Bounds from concavity in the Kondo–Hubbard model on the zigzag ladder at n = 5/3

Spin-½ electrons move on an infinite one-dimensional lattice. Each site i also has a localized spin ½, labelled i′. The bonds are of two types:
  α (first neighbours): j–(j+1), with t = 1
  β (second neighbours): j–(j+2), with t = 0.8
Each site has four bonds.

  H = −Σ_bonds t T_ij + Σ_sites [U d_i + J_K S_i·S_i′],

with T_ij = Σ_σ (c†_iσ c_jσ + h.c.), n_i = n_i↑ + n_i↓, d_i = n_i↑ n_i↓ and S_i the spin at i. Here U = 2 and J_K = 3. There are n = 5/3 electrons per site, and e is the ground-state energy per site. Let x = 0.8 be the hopping on the β bonds. What do energy bounds at other values of x prove about w = ⟨∂H/∂x⟩ per site, in any ground state at x = 0.8?

Bounds on e and w are rounded outwards (lower ones down, upper ones up). Gaps come from the printed numbers.

Here w = −⟨T_ij on β bonds⟩, averaged over equivalent terms. The ground state at x = 0.8 is a trial state at any other x, so e(x) ≤ e(0.8) + (x − 0.8)w. A lower bound at a larger x therefore limits w from below, and one at a smaller x from above.

Lower bounds come from Anderson's argument. In a symmetry-averaged state equivalent terms have equal means, so one cell of H − μ Σ n_i has the same mean as any cluster operator h with the same total coefficient for each type of term. That mean is at least the lowest level of h over all particle numbers. The coefficients are optimized on the sites 0 1 2, and then on 0 1 2 3 4, there with T_ij and S_i·S_j allowed on further pairs, in 1 s a point. Upper bounds are from matrix-product states of bond dimension up to 56. The gap between the two is given relative to the energy that the upper bound gains over uncorrelated sites, filled at random so as to minimize just the on-site terms.

At x = 0.8, with sites numbered from 1 as listed, the coefficients on three sites, at μ = 6.09, round to
  h = −(T_12 + T_23)/2 − 0.8 T_13 + 3(S_1·S_1′ + S_3·S_3′)/2 + 0.86(d_1 + d_3)/2 + 1.14 d_2 − 4.54(n_1 + n_3)/2 − 1.55 n_2.
With 0, 1, 2, … electrons the lowest levels are about 0.00, −4.17, −7.37, −9.02, −10.07, −10.184, −10.180. The proved minimum gives e ≥ −10.1839 + 6.09 × 5/3 ≥ −0.034.

At x = 1.6, the coefficients on three sites, at μ = 6.89, round to
  h = −(T_12 + T_23)/2 − 1.6 T_13 + 3(S_1·S_1′ + S_3·S_3′)/2 + 0.58(d_1 + d_3)/2 + 1.42 d_2 − 5.35(n_1 + n_3)/2 − 1.54 n_2.
The levels are about 0.00, −5.26, −9.17, −10.73, −11.930, −11.930, −11.78. The proved minimum gives e ≥ −11.9299 + 6.89 × 5/3 ≥ −0.447.

The table's other lower bounds, including all those on 5 sites, come from separate certificates that are not shown. Unless stated otherwise, what follows uses the better lower bound in each row.
x | lower bound, 3 sites | lower bound, 5 sites | upper bound | uncorrelated sites | gap
0 | 0.090 | 0.169 | – | – | –
0.2 | 0.155 | 0.216 | – | – | –
0.4 | 0.114 | 0.208 | 0.234 | 0.583 | 7.4%
0.6 | 0.047 | 0.165 | – | – | –
0.8 | −0.034 | 0.089 | 0.167 | 0.583 | 19%
1.2 | −0.228 | −0.102 | – | – | –
1.6 | −0.447 | −0.322 | −0.146 | 0.583 | 24%
2.4 | −0.922 | −0.802 | – | – | –
3.2 | −1.422 | −1.307 | – | – | –

The chords from x = 0.8 are:
  to 0: w ≤ (0.167 − 0.169)/0.8 ≤ −0.002
  to 0.2: w ≤ (0.167 − 0.216)/0.6 ≤ −0.081
  to 0.4: w ≤ (0.167 − 0.208)/0.4 ≤ −0.102
  to 0.6: w ≤ (0.167 − 0.165)/0.2 ≤ 0.010
  to 1.2: w ≥ (−0.102 − 0.167)/0.4 ≥ −0.673
  to 1.6: w ≥ (−0.322 − 0.167)/0.8 ≥ −0.612
  to 2.4: w ≥ (−0.802 − 0.167)/1.6 ≥ −0.606
  to 3.2: w ≥ (−1.307 − 0.167)/2.4 ≥ −0.615
So −0.606 ≤ w ≤ −0.102, from x = 2.4 and 0.4. The trial state has −0.261 (uncertified). With three sites the range is −0.663 to 0.020. The short chord to 1.2 is not the best, and over so small a step the gap 0.078 amounts to 0.20 in w.

At x = 0.4 the best chords go to 0.6 and 0.2: w ≥ (0.165 − 0.234)/0.2 ≥ −0.345 and w ≤ (0.234 − 0.216)/0.2 ≤ 0.090, against −0.070 in the trial state.
At x = 1.6 the best chords go to 3.2 and 0.6: w ≥ (−1.307 + 0.146)/1.6 ≥ −0.726 and w ≤ (−0.146 − 0.165) ≤ −0.311, against −0.468 in the trial state.
These two ranges overlap, so they do not prove that w changes at all. Concavity also fills in the table: e(1) is at least the average of 0.089 and −0.102, so at least −0.007, and at most 0.167 + 0.2 × (−0.102) ≤ 0.147.